Local-energy lower bounds in the M = 0⁻ sector of charges −1, −1, +1 with masses 3, 1, 12 in a plane

Particles 1, 2 and 3 have charges −1, −1, +1 and masses 3, 1, 12, and move in a continuous plane, with 1/r potentials. With ħ = 1,
H = p₁²/6 + p₂²/2 + p₃²/24 − 1/r₁ − 1/r₂ + 1/r₁₂,
where r₁ and r₂ are measured from particle 3 and p₃ = −p₁ − p₂.
The M = 0⁻ sector has angular momentum 0 and odd parity under reflection. It has no s orbitals, so its continuum starts at E∞ = −8/15, the 2p energy of the pair (1, 3), whose reduced mass is 2.4. Bound the bottom E₁ of its spectrum from below without knowing any higher level, with gaps relative to |E∞|.

Bounds are rounded outwards (lower ones down, upper ones up). Gaps come from the printed numbers, as does the final percentage, which is rounded up.

Barta's inequality. Every function of the sector is A times a function of r₁, r₂, r₁₂, with A = x₁y₂ − y₁x₂. Take φ = N exp(−S) with N = A, which needn't be normalizable. Writing ψ = φf gives ⟨H⟩ = ∫ |φ|² Σᵢ|∇ᵢf|²/(2mᵢ) + ⟨Hφ/φ⟩, so E₁ is at least the infimum of the local energy Hφ/φ = V + Σᵢ(ΔᵢS − |∇ᵢS|² + 2∇ᵢS·∇ᵢN/N)/(2mᵢ), as the kinetic energy annihilates N. The poles of the potential V cancel if S's slope in each distance is exactly that pair's reduced mass times its attraction, divided by ½ (in a plane) plus the order of N's zero where that pair meets, here 2.4 × 1/1.5, (12/13) × 1/1.5 and −0.75 × 1/1.5. That gives S₀ = 1.6r₁ + (8/13)r₂ − 0.5r₁₂ and, with θᵢ the angle at particle i,
Hφ/φ = −353/390 + (4/15) cos θ₁ + (4/13) cos θ₂ − (16/195) cos θ₃.
This is least on a straight line, since a stationary triangle would need all three cosines' coefficients to share a strict sign. With particle 1, 2 or 3 in the middle it is −123/130, −401/390 or −97/390, so E₁ ≥ −401/390. Dropping the repulsion and p₃² gives −8/9, which is better. From above, 126 Hylleraas terms reach only −0.53329808, so the bound is E₁ ≤ E∞ ≤ −0.53333333.

Cubic corrections. Take S = S₀ + P/(ℓ² + r₁² + r₂²) with ℓ = 3, where the cubic P leaves those slopes unchanged wherever two particles meet. Hφ/φ is concave in P, so the best P solves a convex problem. Its terms were dropped one at a time, always the one least missed on a sample of triangles. The table admits them in the reverse order, and gives the best bound so far:
term added | E₁ ≥ | gap/|E∞|
r₁₂² | −401/390 | 0.93
r₂(r₁² − r₁₂²) | −401/390 | 0.93
r₁³ | −0.955 | 0.79
r₂³ | −0.766 | 0.44
r₁(r₂² − r₁₂²) | −0.686 | 0.29
r₁₂³ | −0.681 | 0.28
[r₁r₂(r₁ + r₂ − r₁₂) + r₁₂(r₁² + r₂²)/2] | −0.6 | 0.13
r₂² | −0.5946 | 0.11
r₁² | −0.5817 | 0.091
r₁₂(r₁² − r₂²) | −0.5758 | 0.080
With all the terms, ℓ = 1 gives −0.5926, ℓ = 8 gives −0.6179 and ℓ = 20 gives −0.767.

Certificates. Clearing denominators turns Hφ/φ − E into a polynomial of degree 11, and its Bernstein coefficients are checked to be nonnegative on boxes of size and shape that cover all triangles, however large. With P's coefficients rounded, which can cost a little,
P = 0.81r₁₂² − 0.63r₁³ − 0.31r₂³ − 0.31r₂(r₁² − r₁₂²) proves E₁ ≥ −0.772;
P = 0.77r₁₂² − 0.33r₁³ − 0.28r₂³ − 0.11r₁(r₂² − r₁₂²) − 0.18r₂(r₁² − r₁₂²) proves E₁ ≥ −0.69;
P = 2.37r₁² + 1.95r₂² + 0.219r₁₂² − 0.802r₁³ − 0.616r₂³ − 0.253r₁₂³ − 0.372r₁(r₂² − r₁₂²) − 0.533r₂(r₁² − r₁₂²) + 0.44[r₁r₂(r₁ + r₂ − r₁₂) + r₁₂(r₁² + r₂²)/2] proves E₁ ≥ −0.5823. On a few triangles, the local energy of S₀ compares as follows with that for the last P, whose three parts use the unrounded slopes:
r₁, r₂, r₁₂ | Hφ/φ for S₀ | S's three slopes | V | terms linear in S | quadratic term | Hφ/φ
1, 2, 2 | −0.590 | 1.71, 0.677, −0.228 | −1.0000 | 1.3073 | −0.7456 | −0.4383
1, 2, 3 | −0.249 | 1.77, 0.823, −0.262 | −1.167 | 1.536 | −0.573 | −0.204
1, 5, 6 | −0.249 | 1.67, 0.244, −0.0638 | −1.033 | 1.055 | −0.534 | −0.512
2, 1, 1 | −1.028 | 1.51, 0.704, −0.325 | −0.500 | 0.944 | −0.968 | −0.524
2, 3, 4 | −0.432 | 1.52, 0.510, −0.110 | −0.583 | 0.554 | −0.524 | −0.553
2, 10, 10 | −0.585 | 1.61, −0.0417, 0.0667 | −0.500 | 0.492 | −0.544 | −0.552
5, 2, 4 | −0.808 | 0.890, 0.684, −0.105 | −0.450 | 0.566 | −0.453 | −0.337
6, 8, 10 | −0.499 | 1.14, 0.216, 0.0439 | −0.19167 | 0.10503 | −0.31258 | −0.39922

What holds the cubic bound down at ℓ = 3. The dual optimum (uncertified) is a distribution over the triangles where Hφ/φ is least. Each row merges nearby triangles and shows the heaviest:
weight | r₁, r₂, r₁₂
61% | 1.78, 5.34, 6.32
16% | ≈ 0, 4.06, 4.06 (flat)
13% | infinitely large, as 1.00 : 1.00 : ≈ 0 (flat)
5% | infinitely large, as 1.00 : ≈ 0 : 1.00 (flat)
4% | 1.07, 1.04, 0.03 (flat)
1% | all others

Higher degrees. Take S = S₀ + P/(ℓ² + r₁² + r₂²)ⁿ, with P of degree 2n + 1 and ℓ from a coarse scan:
n | coefficients | ℓ | E₁ ≥ | gap/|E∞| | seconds
1 | 10 | 3 | −0.5758 | 0.080 | 2
2 | 40 | 1 | −0.53333868 | 1.0e-5 | 20
At n = 2 the search stopped at its tolerance, 1e-5 of the energy.
So −0.53333868 ≤ E₁ ≤ −0.53333333. That doesn't decide whether particle 2 binds, but any binding is under 0.0011% of |E∞|.